Temple and Schur bounds for Cu₅ as an edge-capped square

All 5 sites are Cu²⁺ (s = 1/2). H = Σ J Sᵢ·Sⱼ over 6 bonds (model values, cm⁻¹):
J = 35 on 1–2
J = 30 on 1–4, 3–4
J = 26 on 2–3
J = −20 on 1–5, 2–5
Bound E(S), the lowest energy of total spin S, and find the ground state's spin.

Bounds are rounded outwards (lower ones down, upper ones up), and the squared elements w and the terms of Schur's sum are rounded up. Errors and differences come from the printed numbers.

With S(…) summing spins, H is H₀ = 30 S(1,3)·S(2,4) − 20 S(1,2,3,4)·S₅ plus V = 5 S₁·S₂ − 4 S₂·S₃ + 20 S₃·S₅ + 20 S₄·S₅. If S(1,3), S(2,4) and S(1,2,3,4) have spins a, b and c, H₀ has Kambe's levels ε = −15 a(a+1) − 15 b(b+1) + 25 c(c+1) − 10 S(S+1) + 7.5. Piece by piece,
  20 S₅·S(3,4) ≥ −20×(1/2)×(1 + 1) = −20
  5 S₁·S₂ ≥ −5×(1/2)×(1/2 + 1) = −3.75
  −4 S₂·S₃ ≥ −4×(1/2)×(1/2) = −1
So V ≥ −20 − 3.75 − 1 = −24.75.

By Weyl, a sector's nth level is at least its nth ε − 24.75; ρ is this bound for n = 2. Its first Kambe state has ⟨H⟩ = η ≥ E, where each bond of V adds J × projection factors × the dot product of the groups it joins. V's squared elements w to other states follow from 6j symbols, and only nonzero ones are listed. Temple gives E ≥ η − Σw/(ρ − η) if η < ρ. The Schur complement gives E ≥ L if L < ρ and Σ w/(ε − 24.75 − L) ≤ η − L.

S = 1/2, 5 multiplets: (a, b, c) = (1, 1, 0) at ε = −60, (1, 1, 1) at −10, (0, 0, 0) at 0, (0, 1, 1) at 20, …
  η = −60 + 5×(1/2)×(1/2)×(−2) − 4×(1/2)×(1/2)×(−2) + 0 + 0 = −60.5, and ρ = −34.75.
  To (0, 0, 0) at 0: w = (5 + 4)²×3/16 < 15.19
  To (0, 1, 1) at 20: w = 20²×1/16 = 25
  To (1, 0, 1) at 20: w = 20²×1/16 = 25
  Temple: E ≥ −60.5 − 65.19/25.75 ≥ −63.032.
  Schur: L = −61.787 works, as 15.19/37.037 + 25/57.037 + 25/57.037 ≤ 0.4102 + 0.4384 + 0.4384 = 1.287 ≤ 1.287.

S = 3/2, 4 multiplets: (a, b, c) = (1, 1, 1) at ε = −40, (0, 1, 1) at −10, (1, 0, 1) at −10, (1, 1, 2) at 60.
  η = −40 + 5×(1/2)×(1/2)×(−1) − 4×(1/2)×(1/2)×(−1) + 20×(1/4)×(1/2) + 20×(1/4)×(1/2) = −35.25, and ρ = −34.75.
  To (0, 1, 1) at −10: w = (2×5 + 2×4 − 20)²×1/32 = 0.125
  To (1, 0, 1) at −10: w = (2×5 − 2×4 − 20)²×1/32 = 10.125
  Temple: E ≥ −35.25 − 10.25/0.5 ≥ −55.750.
  Schur: L = −38.212 works, as 0.125/3.462 + 10.125/3.462 ≤ 0.0362 + 2.9247 = 2.9609 ≤ 2.962.

Diagonalization certifies −61.3054 ≤ E(1/2) ≤ −61.3053. Errors from that upper end, relative to η − E ≈ −60.5 + 61.3053 = 0.8053, with Schur and Ritz keeping the lowest Kambe states exactly:
  Weyl: ≥ −84.75 (2911%)
  Temple: ≥ −63.032 (214%)
  1 state: ≥ −61.787 (60%), ≤ −60.5 (100%)
  2 states: ≥ −61.789 (60%), ≤ −60.500 (100%)
  3 states: ≥ −61.479 (22%), ≤ −60.749 (69%)
Schur's bound holds at every size, but need not rise with it.
Second-order perturbation theory, −60.5 − 15.19/60 − 25/80 − 25/80 ≈ −61.378, is too low by 9.0% of η − E.

For other spins Weyl gives E(5/2) ≥ −14.75 from (1, 1, 2). So S = 1/2 is lowest, by between −38.212 + 61.3053 = 23.0933 and −35.25 + 61.3054 = 26.0554 cm⁻¹.